Ground-state bootstrap of a circuit of four Josephson junctions on three islands

Superconducting islands 1, 2 and 3 and the ground, 0, are joined by the junctions 1–2, 1–3, 2–0 and 2–3 (area 0.5, flux phase π/2). A junction of the default area, 1, has capacitance C and Josephson energy 0.5, in units of e²/2C. A further capacitance C joins each of 1–0, 2–0 and 3–0. H = 4nᵀc⁻¹n + V, where c is the capacitance matrix in units of C, nⱼ = −i ∂/∂φⱼ counts Cooper pairs, with no cut-off, and
  V = −0.5 cos φ₂ − 0.5 cos(φ₁ − φ₃) − 0.5 cos(φ₁ − φ₂) + 0.25 sin(φ₂ − φ₃).
Bound the ground energy E₀ on both sides.

Bounds, including derived ones, are rounded outwards (lower ones down, upper ones up). Gaps and growth factors come from the printed numbers.

Here c = [3, −1, −1; −1, 3.5, −0.5; −1, −0.5, 2.5], so the charging energy is (68n₁² + 48n₁n₂ + 64n₁n₃ + 52n₂² + 40n₂n₃ + 76n₃²)/37. For an angle θ, write i[H, θ] = 2κm with [θ, m] = i, and V′ = i[m, V]. The stationarity of m sin tθ is the recursion 2κt⟨m cos tθ m⟩ = ⟨V′ sin tθ⟩ − ½κt³⟨cos tθ⟩. For instance, at t = 1:
  θ = φ₁ − φ₃: κ = 80/37, m = 0.45n₁ + 0.05n₂ − 0.55n₃, V′ = 0.025 sin φ₂ + 0.5 sin(φ₁ − φ₃) + 0.2 sin(φ₁ − φ₂) + 0.15 cos(φ₂ − φ₃)
    ⟨m cos θ m⟩ = (740 − 3200⟨cos(φ₁ − φ₃)⟩ + 222⟨sin(φ₁ − φ₂)⟩ + 296⟨cos(φ₂ − φ₃)⟩ − 37⟨cos(φ₁ + φ₂ − φ₃)⟩ + 37⟨cos(φ₁ − φ₂ − φ₃)⟩ − 740⟨cos(2φ₁ − 2φ₃)⟩ − 296⟨cos(2φ₁ − φ₂ − φ₃)⟩ + 222⟨sin(φ₁ + φ₂ − 2φ₃)⟩)/12800
  θ = φ₁ − φ₂: κ = 72/37, m = (11n₁ − 7n₂ + 3n₃)/18, V′ = (−7 sin φ₂ + 8 sin(φ₁ − φ₃) + 18 sin(φ₁ − φ₂) − 5 cos(φ₂ − φ₃))/36
    ⟨m cos θ m⟩ = (666 + 259⟨cos φ₁⟩ − 185⟨sin(φ₁ − φ₃)⟩ − 2592⟨cos(φ₁ − φ₂)⟩ + 296⟨cos(φ₂ − φ₃)⟩ − 259⟨cos(φ₁ − 2φ₂)⟩ − 296⟨cos(2φ₁ − φ₂ − φ₃)⟩ − 666⟨cos(2φ₁ − 2φ₂)⟩ − 185⟨sin(φ₁ − 2φ₂ + φ₃)⟩)/10368

For a real periodic F, H is the local energy ε = (H exp F)/exp F plus a positive form in the operators ∂ⱼ − ∂ⱼF. Take
  F = 0.26 cos φ₂ + 0.21 cos(φ₁ − φ₃) + 0.17 cos(φ₁ − φ₂) − 0.11 sin(φ₂ − φ₃)
  ∂₁F = −0.21 sin(φ₁ − φ₃) − 0.17 sin(φ₁ − φ₂)
  ∂₂F = −0.26 sin φ₂ + 0.17 sin(φ₁ − φ₂) − 0.11 cos(φ₂ − φ₃)
  ∂₃F = 0.21 sin(φ₁ − φ₃) + 0.11 cos(φ₂ − φ₃)
  ε = (−12736 − 3094 cos φ₁ − 12450 cos φ₂ − 2288 sin φ₃ − 4250 cos(φ₁ − φ₃) + 1870 sin(φ₁ − φ₃) − 15650 cos(φ₁ − φ₂) − 2772 sin(φ₁ − φ₂) + 4394 cos 2φ₂ − 2856 cos(φ₂ − φ₃) − 1075 sin(φ₂ − φ₃) + 546 cos(φ₁ + φ₂ − φ₃) − 546 cos(φ₁ − φ₂ − φ₃) + 3094 cos(φ₁ − 2φ₂) − 2288 sin(2φ₂ − φ₃) + 4410 cos(2φ₁ − 2φ₃) + 2856 cos(2φ₁ − φ₂ − φ₃) + 2601 cos(2φ₁ − 2φ₂) − 2772 sin(φ₁ + φ₂ − 2φ₃) + 1870 sin(φ₁ − 2φ₂ + φ₃) − 1331 cos(2φ₂ − 2φ₃))/92500
A sum of squares proves ε ≥ −0.51, so E₀ ≥ −0.51.

At level L, an operator O combines products of up to L of V's exponentials, and of up to L − 1 with one nⱼ. Every state has ⟨O†O⟩ ≥ 0, and the ground state is stationary and has ⟨O†[H, O]⟩ ≥ 0 too. The least and greatest ⟨H⟩ that they allow bound E₀, by exactly checked semidefinite duals. The gap is from the lower bound to the best trial energy, relative to the energy gained from V, −E₀ ≈ 0.219.

L | operators | lower, from ⟨O†O⟩ alone | lower | upper | gap | seconds
1 | 12 | −0.379 | −0.258 | none | 0.18 | 0.1
2 | 62 | −0.2239 | −0.21983 | 1.145 | 0.0016 | 35

Trial states give E₀ ≤ −0.094 (a product state) and E₀ ≤ −0.21949 (all |nⱼ| ≤ 9). The bootstrap's upper bound can't pass about 0.23, the ground energy with n shifted by (0.5, 0.5, 0.5), whose commutators are the same. With constraints left out at level 2:

restriction | lower | distance from the best trial energy grows by
⟨O†[H, O]⟩ ≥ 0 only at level 1, stationarity kept | −0.2231 | ×11
no new operator uses φ₁ − φ₂ | −0.2282 | ×26
no new operator uses φ₂ | −0.232 | ×37

The constraints bound other means too. The last two columns are uncertified.

mean of | certified at level 2, with ⟨H⟩ ≤ the trial energy | an optimum of ⟨O†O⟩ ≥ 0 at level 1 | product state
cos(φ₁ − φ₂) | [0.246, 0.261] | 0.39 | 0.036
cos(φ₁ − φ₃) | [0.219, 0.231] | 0.35 | 0.0031
cos φ₂ | [0.323, 0.340] | 0.47 | 0.35
sin(φ₂ − φ₃) | [−0.1138, −0.1078] | −0.19 | −0.016

With a flux phase of 0 on junction 2–3 instead, level 2 and a trial state put E₀ in [−0.23845, −0.23794], lower by at least 0.0181. With a flux phase of π on junction 2–3 instead, level 2 and a trial state put E₀ in [−0.20070, −0.20049], higher by at least 0.0187. Second-order perturbation theory gives −0.22413, which is provably too low.